Weighted Anderson clusters for the spin-(1, 3/2) Heisenberg chain with three-site exchange

Each cell n ∈ ℤ has spins aₙ and bₙ of lengths 1 and 3/2 (ħ = 1), and

H = Σₙ [aₙ·bₙ + bₙ·aₙ₊₁ + 0.25 ({aₙ·bₙ, bₙ·aₙ₊₁} + {bₙ·aₙ₊₁, aₙ₊₁·bₙ₊₁})],

where braces are an anticommutator. Bound the ground-state energy per cell, e, by sharing each coupling among its copies in a finite cluster, equally and then optimally.

Gaps come from the printed, rounded bounds.

If the translates of K add up to H, then e is at least K's lowest level. All bounds are verified and rounded outwards. On the consecutive sites a₁, b₁, a₂, b₂ (written a₁…b₂), equal shares give

K = (1/2) (a₁·b₁ + a₂·b₂) + b₁·a₂ + (1/4) ({a₁·b₁, b₁·a₂} + {b₁·a₂, a₂·b₂}).

For total spin 0, with a₁ + b₁ of length ½, 3/2 or 5/2, the matrix is [[−15/4, −5√2/8, 0], [−5√2/8, −1, 3√6/8], [0, 3√6/8, −15/4]]. The lowest sectors of K begin at −4.25 for total spin 0 (3 multiplets), −3.915 for 1 (7), −3.571 for 2 (8) and −2.934 for 3 (6). So e ≥ −4.25.

On a₁…a₃, equal shares give

K = (1/2) (a₁·b₁ + a₂·b₂ + b₁·a₂ + b₂·a₃) + (1/8) ({a₁·b₁, b₁·a₂} + {a₂·b₂, b₂·a₃}) + (1/4) {b₁·a₂, a₂·b₂}.

The lowest sectors of K begin at −3.621 for total spin 0 (7 multiplets), −4.064 for 1 (18), −3.541 for 2 (21) and −2.643 for 3 (17). So e ≥ −4.064.

The lowest multiplet has ⟨a₁·b₁⟩ = −0.97 and ⟨a₂·b₂⟩ = −0.51; ⟨b₁·a₂⟩ = −0.51 and ⟨b₂·a₃⟩ = −0.97. To first order, moving part of a positive coupling to a copy with a higher mean raises the level. Optimizing and rounding gives

K = 0.25 a₁·b₁ + 0.75 a₂·b₂ + 0.75 b₁·a₂ + 0.25 b₂·a₃ + 0.125 {a₁·b₁, b₁·a₂} + 0.125 {a₂·b₂, b₂·a₃} + 0.25 {b₁·a₂, a₂·b₂}.

The lowest sectors of K begin at −3.312 for total spin 0, −3.947 for 1, −3.397 for 2 and −2.636 for 3. So e ≥ −3.947. This cluster's −3.938 in the table below uses the shares before rounding.

Matrix-product states of bond dimension χ give e ≤ −3.384 (χ = 2), −3.602 (χ = 4), −3.628 (χ = 8), −3.640 (χ = 16), −3.643 (χ = 32) and −3.644 (χ = 48). For 8 of the 10 clusters tried, picked by their results, the table has the lower bound with equal shares, that level's total spin, and the bound with optimized shares. A gap is the distance to −3.644 as a fraction of |e| ≈ 3.644.

cluster | spins | states | equal shares | total spin | gap | optimized | gap | time
a₁…b₂ | 4 | 144 | −4.25 | 0 | 17% | −4.25 | 17% | 0.01 s
a₁…a₃ | 5 | 432 | −4.064 | 1 | 12% | −3.938 | 8.1% | 0.04 s
a₁…b₃ | 6 | 1728 | −3.802 | ½ | 4.3% | −3.769 | 3.4% | 0.1 s
b₁…a₄ | 6 | 1728 | −3.802 | ½ | 4.3% | −3.769 | 3.4% | 0.1 s
a₁…a₄ | 7 | 5184 | −3.796 | 3/2 | 4.2% | −3.731 | 2.4% | 0.3 s
b₁…b₄ | 7 | 6912 | −3.814 | 1 | 4.7% | −3.740 | 2.6% | 0.3 s
a₁…b₄ | 8 | 20736 | −3.784 | 0 | 3.8% | −3.731 | 2.4% | 1 s
b₁…a₅ | 8 | 20736 | −3.784 | 0 | 3.8% | −3.731 | 2.4% | 1 s

So −3.731 ≤ e ≤ −3.644. The lower bound comes from the row a₁…a₄, by a separate certificate that is not printed. Optimized, a₁…b₃ already beats the −3.784 of eight spins with equal shares. On b₁…a₄ optimizing gains 0.033. With the rest kept equal, reweighting aₙ·bₙ and bₙ·aₙ₊₁ alone recovers 90% of the unrounded gain; {aₙ·bₙ, bₙ·aₙ₊₁} and {bₙ·aₙ₊₁, aₙ₊₁·bₙ₊₁} alone, 3% (separate gains need not add up).

On b₁…a₅, the rounded shares below, listed from left to right, prove e ≥ −3.732. This cluster's −3.731 in the table above uses the shares before rounding. At the optimum, some state of the lowest level gives all copies of a term one mean. The means are uncertified.

term | copies' means at equal shares | new shares | common mean at the optimum | trial state
aₙ·bₙ | 1.05, 0.95, 1.04 | 0.15, 0.51, 0.34 | −0.744 | 1.124
bₙ·aₙ₊₁ | −2.20, −2.09, −2.13, −2.24 | 0, 0.4, 0.49, 0.11 | −0.406 | −2.322
{aₙ·bₙ, bₙ·aₙ₊₁} | −5.47, −4.94, −5.55 | 0.07, 0.12, 0.06 | −5.230 | −4.963
{bₙ·aₙ₊₁, aₙ₊₁·bₙ₊₁} | −5.55, −4.76, −5.36 | 0.01, 0.13, 0.11 | −5.093 | −4.819

Periodic rings have the uncertified energies per cell −3.2503 for 3 cells (above [−3.731, −3.644]) and −3.7260 for 4 (inside).

With coupling J on {aₙ·bₙ, bₙ·aₙ₊₁} and {bₙ·aₙ₊₁, aₙ₊₁·bₙ₊₁}, the cluster a₁…a₃ has these rounded best shares. The upper bounds use χ ≤ 16.

J | equal-share bound | shares of aₙ·bₙ | bₙ·aₙ₊₁ | {aₙ·bₙ, bₙ·aₙ₊₁} | e ≥ | e ≤
0.125 | −3.215 | 0.25, 0.75 | 0.75, 0.25 | 0.0625, 0.0625 | −2.711 | −2.630
0.375 | −5.441 | 0.25, 0.75 | 0.75, 0.25 | 0.1875, 0.1875 | −5.400 | −4.916
0.5 | −6.890 | 0.3, 0.7 | 0.7, 0.3 | 0.25, 0.25 | −6.877 | −6.243
0.75 | −9.845 | 0.5, 0.5 | 0.5, 0.5 | 0.375, 0.375 | −9.845 | −8.944